Handy–Bessis bounds for the well 0.25 cosh 4x − 0.5 cosh x

A particle on the whole line has H = p² + V, with V = 0.25 cosh 4x − 0.5 cosh x and ħ = 2m = 1. Bound the lowest level, E₀.

Bounds, including derived ones, are rounded outwards (lower ones down, upper ones up). Widths come from the printed numbers.

In z = eˣ the potential is 0.125z⁴ − 0.25z − 0.25z⁻¹ + 0.125z⁻⁴, and a prime is d/dx = z d/dz. The lowest state has no node, so μₜ = ∫zᵗψ dx are the moments of a positive measure. For a test function h, (H − E)h = R with
  R = −h″ + (0.125z⁴ − 0.25z − 0.25z⁻¹ + 0.125z⁻⁴ − E)h.
At E = E₀, ∫Rψ dx = 0. Taking h = zᵗ for any integer t gives
  0.125μₜ₊₄ − 0.25μₜ₊₁ − [t² + E]μₜ − 0.25μₜ₋₁ + 0.125μₜ₋₄ = 0
With μ₀ = 1 and μ₋ₜ = μₜ, in terms of E, μ₁, μ₂ and μ₃,
  μ₄ = 4E + 2μ₁
  μ₅ = 2 + 8μ₁ + 8Eμ₁ + 2μ₂ − μ₃
  μ₆ = 2μ₁ + 31μ₂ + 8Eμ₂ + 2μ₃
  μ₇ = 8E + 3μ₁ + 2μ₂ + 72μ₃ + 8Eμ₃
  μ₈ = 3 + 512E + 32E² + 272μ₁ + 32Eμ₁ + 4μ₂

Their Hankel matrix must be positive, also when weighted by z. Where that fails, some h has R > 0, which the integral above forbids at E₀. At E = 1,
  h = z² − 8z + 20 − 8z⁻¹ + z⁻²
  h″ = 4z² − 8z − 8z⁻¹ + 4z⁻²
  R = 0.125z⁶ − z⁵ + 2.5z⁴ − 1.25z³ − 2.875z² + 10.75z − 16 + 10.75z⁻¹ − 2.875z⁻² − 1.25z⁻³ + 2.5z⁻⁴ − z⁻⁵ + 0.125z⁻⁶
R is positive for z > 0, with minimum 0.50 at z ≈ 1.00. As h > 0 too, the local energy E + R/h exceeds E, and E₀ > 1 (Barta).
At E = 1.8,
  h = z⁴ − 22z³ + 188z² − 757z + 1361.2 − 757z⁻¹ + 188z⁻² − 22z⁻³ + z⁻⁴
  h″ = 16z⁴ − 198z³ + 752z² − 757z − 757z⁻¹ + 752z⁻² − 198z⁻³ + 16z⁻⁴
  R = 0.125z⁸ − 2.75z⁷ + 23.5z⁶ − 94.875z⁵ + 157.85z⁴ + 95.725z³ − 872.15z² + 1729.55z − 2071.41 + 1729.55z⁻¹ − 872.15z⁻² + 95.725z⁻³ + 157.85z⁻⁴ − 94.875z⁻⁵ + 23.5z⁻⁶ − 2.75z⁻⁷ + 0.125z⁻⁸
R is positive for z > 0, with minimum 0.57 at z ≈ 0.662 and 1.51. Also h > 0, so E₀ > 1.8.
At E = 2,
  h = z³ − 13z² + 61.3z − 115.4 + 61.3z⁻¹ − 13z⁻² + z⁻³
  h″ = 9z³ − 52z² + 61.3z + 61.3z⁻¹ − 52z⁻² + 9z⁻³
  R = 0.125z⁷ − 1.625z⁶ + 7.6625z⁵ − 14.675z⁴ − 0.0875z³ + 60.8z² − 151.675z + 200.15 − 151.675z⁻¹ + 60.8z⁻² − 0.0875z⁻³ − 14.675z⁻⁴ + 7.6625z⁻⁵ − 1.625z⁻⁶ + 0.125z⁻⁷
R is positive for z > 0, with minimum 0.18 at z ≈ 0.550 and 1.82. Here h changes sign at z ≈ 0.261 and 3.83. Kept only where h < 0, so that hR < 0, the test function is a trial state of energy below E, so E₀ < 2.
The table has the best bounds found as more moments are used, each with an exactly checked h. Diagonalization guides the search for E. The interval's width is relative to the first excitation energy, E₁ − E₀ ≈ 5.18.

moments | matrix size | E₀ | width | seconds
z⁻⁴ to z⁴ | 5 | ≥ −0.3 | — | 0.02
z⁻⁵ to z⁵ | 6 | ≥ −0.3 | — | 0.03
z⁻⁶ to z⁶ | 7 | ≥ 1.34 | — | 0.04
z⁻⁷ to z⁷ | 8 | [1.34, 1.96] | 0.12 | 0.04
z⁻⁸ to z⁸ | 9 | [1.813, 1.96] | 0.028 | 0.04
z⁻¹⁰ to z¹⁰ | 11 | [1.821, 1.8372] | 0.0031 | 0.07
z⁻¹² to z¹² | 13 | [1.8344, 1.8361] | 3.3×10⁻⁴ | 0.09
z⁻¹⁴ to z¹⁴ | 15 | [1.834997, 1.83516] | 3.1×10⁻⁵ | 0.1
z⁻¹⁶ to z¹⁶ | 17 | [1.834997, 1.8350163] | 3.7×10⁻⁶ | 0.2

With moments from z⁻⁸ to z⁸: without the matrix weighted by z, only E₀ ≥ 0.8 is found.

Let E* be the lowest level for V = 0.25 cosh 4x − 0.25 cosh x. With test functions h,
  R = −h″ + (0.125z⁴ − 0.125z − 0.125z⁻¹ + 0.125z⁻⁴ − E)h
  0.125μₜ₊₄ − 0.125μₜ₊₁ − [t² + E]μₜ − 0.125μₜ₋₁ + 0.125μₜ₋₄ = 0
  μ₄ = 4E + μ₁
  μ₅ = 1 + 8μ₁ + 8Eμ₁ + μ₂ − μ₃
  μ₆ = μ₁ + 31μ₂ + 8Eμ₂ + μ₃
At E = 2.09,
  h = z⁴ − 21z³ + 172.7z² − 677.4z + 1200.92 − 677.4z⁻¹ + 172.7z⁻² − 21z⁻³ + z⁻⁴
  h″ = 16z⁴ − 189z³ + 690.8z² − 677.4z − 677.4z⁻¹ + 690.8z⁻² − 189z⁻³ + 16z⁻⁴
  R = 0.125z⁸ − 2.625z⁷ + 21.5875z⁶ − 84.8z⁵ + 134.65z⁴ + 126.5025z³ − 942.8555z² + 1918.8385z − 2340.3228 + 1918.8385z⁻¹ − 942.8555z⁻² + 126.5025z⁻³ + 134.65z⁻⁴ − 84.8z⁻⁵ + 21.5875z⁻⁶ − 2.625z⁻⁷ + 0.125z⁻⁸
R is positive for z > 0, with minimum 0.10 at z ≈ 0.622 and 1.61. Also h > 0, so E* > 2.09.
At E = 2.3,
  h = z³ − 13z² + 61z − 114.1 + 61z⁻¹ − 13z⁻² + z⁻³
  h″ = 9z³ − 52z² + 61z + 61z⁻¹ − 52z⁻² + 9z⁻³
  R = 0.125z⁷ − 1.625z⁶ + 7.625z⁵ − 14.3875z⁴ − 2.05z³ + 72.525z² − 185.2875z + 247.18 − 185.2875z⁻¹ + 72.525z⁻² − 2.05z⁻³ − 14.3875z⁻⁴ + 7.625z⁻⁵ − 1.625z⁻⁶ + 0.125z⁻⁷
R is positive for z > 0, with minimum 0.16 at z ≈ 0.585 and 1.71. Here h changes sign at z ≈ 0.264 and 3.79, so E* < 2.3.
Moments from z⁻¹⁶ to z¹⁶ put E* in [2.109870, 2.1098883], and E* − E₀ in [0.2748537, 0.2748913].